The best order of 8 unequal inverse-square repellers in a linear harmonic trap

8 classical particles move on the x axis: 5 of kind A (charge q = 1, trap energy x²), 2 of kind B (charge q = 3, trap energy 1.5x²) and 1 of kind C (charge q = 3, trap energy 2x²). A pair at distance r adds qq′/r². Find the order in the ground state, and enclose its energy E₀.

Bounds, including the cost of other orders, are rounded outwards (lower ones down, upper ones up), and the closest rival's energy down and its slack up. Percentages come from the printed bounds.

Clusters first. Write each trap energy as kx²/2. The k total 20, so Lagrange's identity bounds the trap energy below by Σ_pairs kk′r²/40, and each pair can be minimized alone.
pair | number | energy | best r | minimum
AA | 10 | (1/10)r² + 1/r² | 1.778 | 0.6325
AB | 10 | (3/20)r² + 3/r² | 2.115 | 1.3416
AC | 5 | (1/5)r² + 3/r² | 1.968 | 1.5492
BB | 1 | (9/40)r² + 9/r² | 2.515 | 2.8460
BC | 2 | (3/10)r² + 9/r² | 2.34 | 3.2863
So E₀ ≥ 36.90. The sum of a triple's three such pair energies has the minimum (certified as below) AAA 2.324 (×10), AAB 3.915 (×20), AAC 4.472 (×10), BAB 6.293 (×5), BAC 7.150 (×10), BCB 11.023 (×1). Each pair lies in 6 triples, and dividing the total by 6 gives E₀ ≥ 43.37. The 70 clusters of 4, divided by 15, give 48.97. The 56 clusters of 5, divided by 20, give 53.90.

In a fixed order each pair energy is convex in x′ − x, so it lies above its tangent at trial positions, a constant force 2qq′/r³. The particles then decouple. With G the net force on one from the others, minimizing kx²/2 − Gx gives E ≥ E_trial − Σ (kx − G)²/(2k) for that whole order. Take BAAACAAB at −2.812, −1.797, −1.153, −0.541, 0.286, 1.133, 1.789, 2.811. For each later particle, a row gives the distance, the pair energy and the force on that particle.
B₁ | 1.015, 2.91199, 5.7379 | 1.659, 1.09, 1.3141 | 2.271, 0.58168, 0.5123 | 3.098, 0.93773, 0.6054 | 3.945, 0.19276, 0.0977 | 4.601, 0.14172, 0.0616 | 5.623, 0.28465, 0.1012
A₂ | 0.644, 2.41117, 7.4881 | 1.256, 0.6339, 1.0094 | 2.083, 0.69142, 0.6639 | 2.93, 0.11648, 0.0795 | 3.586, 0.07776, 0.0434 | 4.608, 0.14129, 0.0613
A₃ | 0.612, 2.66991, 8.7252 | 1.439, 1.44877, 2.0136 | 2.286, 0.19136, 0.1674 | 2.942, 0.11554, 0.0785 | 3.964, 0.19092, 0.0963
A₄ | 0.827, 4.38642, 10.608 | 1.674, 0.35685, 0.4263 | 2.33, 0.1842, 0.1581 | 3.352, 0.267, 0.1593
C₅ | 0.847, 4.18172, 9.8742 | 1.503, 1.32802, 1.7672 | 2.525, 1.41163, 1.1181
A₆ | 0.656, 2.32377, 7.0847 | 1.678, 1.06546, 1.2699
A₇ | 1.022, 2.87223, 5.6208
particle | G | kx | slack
B₁ | −8.4302 | −8.436 | 5.61×10⁻⁶
A₂ | −3.6077 | −3.594 | 4.69×10⁻⁵
A₃ | −2.2788 | −2.306 | 0.000185
A₄ | −1.1048 | −1.082 | 0.000130
C₅ | 1.1314 | 1.144 | 1.98×10⁻⁵
A₆ | 2.2905 | 2.266 | 0.000150
A₇ | 3.5727 | 3.578 | 7.02×10⁻⁶
B₈ | 8.4269 | 8.433 | 6.20×10⁻⁶
The rows' pair energies sum to 6.14053 + 4.07202 + 4.6165 + 5.19447 + 6.92137 + 3.38923 + 2.87223, and the trap adds 33.21270. The minimum for BAAACAAB is therefore in [66.41849, 66.41905].

trial for BAAACAAB | lower | upper | gap/E₀
equal spacing 0.8 from −2.8, matched to the equilibrium | −18 | 70 | 132%
equilibrium rounded to 0.1 | 51 | 67 | 24%
equilibrium rounded to 0.01 | 66.30 | 66.43 | 0.20%
equilibrium rounded to 0.001 | 66.41849 | 66.41905 | 0.00084%
Measured from the final upper bound, the cluster bounds leave 44%, 35%, 26% and 19%.

The closest rival, BAAAACAB, taken at −2.814, −1.802, −1.162, −0.561, 0.034, 0.864, 1.768, 2.81, has the unbalanced forces 0.012, −0.028, 0.005, 0.023, 0.021, −0.053, 0.01, 0.011, so it can't go below its energy less its slack, 66.5081 − 0.0009 = 66.5072. Certifying all 84 orders (up to reflection) at their equilibria, in interval arithmetic, took 0.1 s. The table has the lowest 14 and the highest two.
rank | order | spacings | E, at least
1 | BAAACAAB | 1.01, 0.64, 0.61, 0.83, 0.85, 0.66, 1.02 | 66.41903
2 | BAAAACAB | 1.01, 0.64, 0.60, 0.59, 0.83, 0.90, 1.04 | 66.5081
3 | BAAAAACB | 1.01, 0.64, 0.60, 0.58, 0.59, 0.85, 1.36 | 66.815
4 | ABAACAAB | 1.03, 0.90, 0.62, 0.83, 0.85, 0.65, 1.02 | 68.17
5 | ABAAACAB | 1.03, 0.90, 0.61, 0.60, 0.83, 0.90, 1.04 | 68.23
6 | ABACAAAB | 1.03, 0.92, 0.86, 0.83, 0.61, 0.64, 1.01 | 68.26
7 | ABAAAACB | 1.03, 0.89, 0.60, 0.59, 0.59, 0.85, 1.35 | 68.52
8 | ABCAAAAB | 1.03, 1.21, 0.83, 0.59, 0.60, 0.64, 1.01 | 68.63
9 | BBAAAAAC | 1.33, 0.86, 0.59, 0.58, 0.59, 0.62, 0.94 | 69.15
10 | ACAAAABB | 1.05, 0.87, 0.60, 0.58, 0.60, 0.87, 1.33 | 69.19
11 | AACAAABB | 0.78, 0.91, 0.84, 0.59, 0.60, 0.87, 1.33 | 69.25
12 | AAACAABB | 0.76, 0.67, 0.85, 0.83, 0.61, 0.87, 1.33 | 69.34
13 | AABAACAB | 0.77, 0.90, 0.85, 0.60, 0.83, 0.90, 1.04 | 69.38
14 | AABACAAB | 0.77, 0.90, 0.87, 0.84, 0.85, 0.65, 1.02 | 69.41
83 | AAAABBCA | 0.75, 0.65, 0.61, 0.81, 1.11, 1.16, 1.04 | 74.95
84 | AAABBCAA | 0.75, 0.65, 0.84, 1.11, 1.12, 0.91, 0.77 | 75.04
The first equilibrium's energy is at most 66.41904. So 66.41903 ≤ E₀ ≤ 66.41904, and the ground state is BAAACAAB. Any inequivalent order costs at least 0.089 more, about 0.13% of E₀.